Temple's bound for HeH₄⁵⁺ as an uneven chain

Nuclei 1–5, of charges 1, 1, 1, 1, 2, are fixed on the z axis at 0, 0.6, 1.8, 3 and 3.9. An electron in ℝ³, at distances r₁, …, r₅ from them, has H = −½Δ − 1/r₁ − 1/r₂ − 1/r₃ − 1/r₄ − 2/r₅ in atomic units. We enclose its ground energy E from a trial function's mean ⟨H⟩ and variance σ².

Bounds are rounded outwards (lower ones down, upper ones up), and gaps come from the printed numbers. Each basis's ⟨H⟩ and Eckart's numerator are rounded up, and ρ and Eckart's denominator down.

The point group is C∞v, and no two sites are equivalent. The distances, which the sums use unrounded, are
site | to 1 | to 2 | to 3 | to 4 | to 5 | others' charge/distance, summed | ⟨H⟩ in its 1s orbital
1 | 0 | 0.6 | 1.8 | 3 | 3.9 | 3.07 | −2.72
2 | 0.6 | 0 | 1.2 | 2.4 | 3.3 | 3.52 | −3.04
3 | 1.8 | 1.2 | 0 | 1.2 | 2.1 | 3.17 | −3.26
4 | 3 | 2.4 | 1.2 | 0 | 0.9 | 3.81 | −3.43
5 | 3.9 | 3.3 | 2.1 | 0.9 | 0 | 2.15 | −4.06

The ground state has no node, so the group leaves it unchanged, and all trial functions below are invariant too. If ρ is at most the next level of that symmetry, then ⟨(H−E)(H−ρ)⟩ ≥ 0, so E ≥ ⟨H⟩ − σ²/(ρ − ⟨H⟩) once ⟨H⟩ < ρ. Birman–Schwinger with N Sturmian shells on each of the 5 sites and a bounded tail certifies these floors under the first three such levels:
N | lowest | second | third | time
2 | −5.86 | −4.68 | −4.06 | 60 ms
4 | −4.71 | −3.73 | −3.20 | 50 ms
6 | −4.44 | −3.59 | −2.98 | 70 ms
8 | −4.36 | −3.56 | −2.92 | 0.1 s
12 | −4.33 | −3.54 | −2.89 | 0.3 s
20 | −4.309 | −3.530 | −2.871 | 2.4 s
So take ρ = −3.53.

As a first trial function u, add up
−e^(−0.5r₁²);
e^(−0.5r₂²);
−e^(−0.5r₃²) + e^(−4r₃²);
3e^(−0.5r₄²) + 5e^(−4r₄²);
e^(−0.5r₅²) + 10e^(−4r₅²).
With T = −½Δ and V = T − H, normalized u has ⟨T⟩ = 1.923, ⟨V⟩ = 6.063, ‖Tu‖² = 12.34, 2⟨Tu,Vu⟩ = 38.23 and ⟨V²⟩ = 48.34. So ⟨H⟩ is in [−4.141, −4.140] and σ² = ‖Hu‖² − ⟨H⟩² ≈ 12.34 − 38.23 + 48.34 − 17.14, from unrounded integrals, is at most 5.32, which gives E ≥ −4.141 − 5.32/0.61 ≥ −12.9.

Now give each site Gaussians with exponents 0.1×2.5ʲ, j = 0–31 for s, 1–10 for p, 1–6 for d and 2–4 for f, and keep their combinations of that symmetry; the interval integrals take 24 s. Temple uses the Ritz vector, and Lehmann's bound is Temple's maximized over the basis, which grows in j or in angular momentum, whichever gives the smaller σ². The split is the percentage of σ² within 0.06 of a site, from 0.06 to 0.6, and beyond 0.6 (uncertified).
basis | size | ⟨H⟩ | σ² ≤ | split | Temple | Lehmann | its gap/(−E)
s, j≤3 | 20 | −4.141 | 3.82 | 39/53/8 | −10.40 | −8.13 | 93%
s, j≤6 | 35 | −4.287 | 2.63 | 84/15/1 | −7.77 | −6.00 | 40%
s, j≤10 | 55 | −4.292 | 0.597 | 83/14/3 | −5.08 | −4.74 | 10%
s, j≤15 | 80 | −4.292 | 0.156 | 35/53/12 | −4.50 | −4.43 | 3.2%
sp, j≤15 | 130 | −4.3032 | 0.0578 | 91/7/2 | −4.378 | −4.356 | 1.2%
sp, j≤20 | 155 | −4.3032 | 0.0106 | 51/38/11 | −4.317 | −4.316 | 0.30%
spd, j≤20 | 185 | −4.30343 | 0.00547 | 97/2/1 | −4.3106 | −4.3092 | 0.13%
spd, j≤25 | 210 | −4.303439 | 0.000714 | 77/17/6 | −4.30437 | −4.30429 | 0.020%
spd, j≤31 | 240 | −4.303439 | 0.000210 | 22/58/20 | −4.30372 | −4.30368 | 0.0056%
spdf, j≤31 | 255 | −4.303441 | 0.000140 | 31/47/22 | −4.30363 | −4.30360 | 0.0037%
In the last row Temple's bound is 0.000140/0.773 ≈ 0.00018 under ⟨H⟩, and beats the Sturmian floor −4.309.

Raising the top exponent from 9.1×10⁶ to 8.9×10⁸ divides σ² by 7.7 and lifts Temple's bound by 0.0062, while the unrounded ⟨H⟩ moves by less than 10⁻⁹. A missing cusp costs variance in proportion to (charge × ψ)² at the site. The best ψ has |ψ| = 0.030 at {1}, |ψ| = 0.061 at {2}, |ψ| = 0.20 at {3}, |ψ| = 0.72 at {4} and |ψ| = 1.4 at {5}, which, counting every site, predicts shares of <1%, <1%, <1%, 6% and 93%; within 0.06 of the sites, the row spd, j≤20 has <1%, <1%, <1%, 6% and 94%. In the row s, j≤6, Lehmann's vector cuts Temple's error, measured from −4.303441, 2.0-fold although only 53% of it is the wanted state; 44% is the last row's second Ritz state, at −3.53.

Leaving out some of the 255 functions moves the two unrounded bounds as follows:
left out | ⟨H⟩ rises by | Lehmann falls by
j>10 | 2.0×10⁻⁵ | 0.36
exponents up to 0.25 | 6.1×10⁻⁵ | 0.00036
p | 0.00048 | 0.016
d | 7.4×10⁻⁵ | 0.0027
f | 1.5×10⁻⁶ | 7.3×10⁻⁵
those on {1} | 6.5×10⁻⁶ | 1.3×10⁻⁵
those on {2} | 3.8×10⁻⁵ | 4.1×10⁻⁵
those on {3} | 0.0010 | 0.0011
those on {4} | 0.011 | 0.32
those on {5} | 0.10 | 0.037

The second level's floor from N = 2, −4.68, is under E itself and can't serve as ρ. With ρ = −3.73 from N = 4, Temple's last gap would be 0.00024 in place of 0.00018. Lehmann's method with two levels under ρ = −2.88 gives E ≥ −4.30353. Its floor for the second level of this symmetry, with the second Ritz value, puts that level in [−3.527849, −3.527805], which is [0.77559, 0.77573] above E. By Eckart's inequality, at most (⟨H⟩ − E)/(ρ − E) ≤ 8.9×10⁻⁵/0.773 ≤ 0.00012 of the last Ritz vector's squared norm lies outside the true state. Altogether −4.30353 ≤ E ≤ −4.303441.